The saturation field of the Hubbard model on the hyperhoneycomb lattice

Spin-½ electrons move on an infinite three-dimensional lattice with sites A, B, C and D in each cell. Each cell's bonds, with the far end's cell offset in brackets, are of two types:
  α (zigzag chains): A–B, C–D, B–A(1,0,0), D–C(0,1,0)
  β (between chains): B–C, D–A(0,0,1)
Each site has three bonds.

  H = −Σ_bonds t T_ij + Σ_sites (U/2) q_i²,

with T_ij = Σ_σ (c†_iσ c_jσ + h.c.) and q_i = n_i − 1. Here t = 1 and U = 2. There is n = 1 electron per site. A field adds −ω times the total Sᶻ. What is the least ω = ω_c at which the state with all spins up is a ground state?

Bounds are rounded outwards (lower ones down, upper ones up), and Lanczos's values of Δ up; a tiny safety margin can shift even round values. Percentages come from the printed bounds.

A lower bound on ω_c. The polarized state cannot hop, and is an eigenstate of H with energy 0 per site. If one flipped spin changes H by Δ, a dilute gas of them wins for ω < −Δ. Apply S⁻_A − S⁻_B + S⁻_C − S⁻_D, summed over the cells R with phase exp(ik·R) at k = (0, 0, 0). Lanczos's recursion from this state has the diagonal elements 0, 2, 2, 2, 2 and squared couplings 12, 8, 8, 8. Two vectors give Δ = 1 − √(1 + 12) ≤ −2.6055, and further ones −3.2360, −3.4641 and −3.5673.
A larger basis has every configuration, up to translation, that H reaches in a few steps from a flip within one site. With 88 of them, the lowest Δ is about −3.464 at k = (0, 0, 0), −3.394 at (0, 0, π/2), −3.362 at (0, π/2, 0), −3.251 at (0, π/2, π), −3.107 at (2π/3, 2π/3, 2π/3), −3.082 at (π, π/2, 0) and −2.721 at (π, π, 0). At k = (0, 0, 0) the proved bounds are:
steps | configurations | ω_c is at least
1 | 16 | 2.6055
2 | 40 | 3.2360
3 | 88 | 3.4641
4 | 184 | 3.5673
6 | 560 | 3.7312
7 | 868 | 3.7833
The flip can also fall apart. A hole at k = (0, 0, 0) changes H by at most −2.0000, and a distant down electron at k = (0, 0, 0) by at most −2.0000, so ω_c ≥ 4, which is better.

An upper bound. Spread the terms of one cell of H − ωSᶻ over equivalent places in a cluster operator h, or in several (I, II, …). The whole is then a positive sum of symmetric copies of these, so if all spins up is lowest in each, it is an exact ground state. The table has the least ω for which this was proved, with each type of term's total shared equally and with the shares optimized. In equal sharing, each of several clusters counts once for every symmetric copy that it has per cell. All sites are equivalent. Sites are named by position, so B100 is site B of cell (1,0,0).
row | sites | bonds | equal weights | optimized | excess over 4 | seconds
(a) | B000 C000; A000 B000 | 1β; 1α | 5.083 | 5.083 | 27% | <0.1
(b) | A000 B000 C000 | 1α 1β | 5.647 | 4.773 | 19% | <0.1
(c) | A000 B000 C000 A100 | 2α 1β | 5.697 | 4.606 | 15% | <0.1
(d) | B000 C000 D000 B010 C010 | 2α 2β | 6.251 | 4.529 | 13% | 0.2
(e) | A000 B000 C000 D000 A100 | 3α 1β | 6.057 | 4.510 | 13% | 0.2
(f) | B001 C100 D100 A101 B101 C110 | 4α 1β | 6.933 | 4.442 | 11% | 0.5
(g) | A000 B000 C000 D000 A010 B010 C010 | 4α 2β | 4.992 | 4.431 | 11% | 2
(h) | B001 C001 C100 D100 A101 B101 C110 | 4α 2β | 5.752 | 4.394 | 9.9% | 2

Row (a), with sites numbered from 1 as listed, has bonds β 12 in I and α 12 in II. At ω = 5.09, take
  h on I = −2 T_12 + 1.333(q_1² + q_2²)/2 − 6.787(Sᶻ_1 + Sᶻ_2)/2.
  h on II = −4 T_12 + 2.667(q_1² + q_2²)/2 − 13.573(Sᶻ_1 + Sᶻ_2)/2.
All spins up has −3.3935 and −6.7865. With Sᶻ lower by ½, 1, 3/2, … the lowest levels exceed that by about 0.36, 0.005, 3.76, 6.79 on I; 0.73, 0.01, 7.51, 13.57 on II. So ω_c ≤ 5.09. The table's 5.083 has a separate certificate, not shown, with less rounded coefficients.

Row (b) has bonds α 12, β 23. At ω = 4.78, take
  h = −4 T_12 − 2 T_23 + 1.333 q_1² + 2.772 q_2² − 0.105 q_3² − 6.373 Sᶻ_1 − 9.555 Sᶻ_2 − 3.192 Sᶻ_3.
All spins up has −9.56. The levels exceed that by about 0.32, 0.01, 2.06, 3.97, 12.73, 19.12. So ω_c ≤ 4.78. The table's 4.773 has a separate certificate.

Row (d) has bonds α 23 35, β 12 45. At ω = 4.53, take
  h = −4(T_23 + T_35)/2 − 2(T_12 + T_45)/2 + 0.175(q_1² + q_4²)/2 + 2.193(q_2² + q_5²)/2 + 1.632 q_3² − 3.124(Sᶻ_1 + Sᶻ_4)/2 − 9.059(Sᶻ_2 + Sᶻ_5)/2 − 5.937 Sᶻ_3.
All spins up has −9.06. The levels exceed that by about 0.16, 0.0008, 0.44, 0.77, 2.08, 3.15, 6.12, 8.38, 13.90, 18.12. So ω_c ≤ 4.53. The table's 4.529 has a separate certificate.

Row (f) has bonds α 14 23 36 45, β 34. At ω = 4.45, take
  h = −4(T_14 + T_23 + T_36 + T_45)/4 − 2 T_34 + 0.875(q_1² + q_2² + q_5² + q_6²)/4 + 3.125(q_3² + q_4²)/2 − 5.977(Sᶻ_1 + Sᶻ_2 + Sᶻ_5 + Sᶻ_6)/4 − 11.823(Sᶻ_3 + Sᶻ_4)/2.
All spins up has −8.9. The levels exceed that by about 0.13, 0.005, 0.53, 0.90, 1.72, 2.28, 3.10, 3.68, 6.39, 8.37, 13.83, 17.80. So ω_c ≤ 4.45. The table's 4.442 has a separate certificate.

Row (h) is best, and equal weights reach only 4.992. Result: 4 ≤ ω_c ≤ 4.394. So no larger complex can lie more than 0.394 per flip below the best of the trial states. The upper bound comes from row (h), by a separate certificate that is not shown.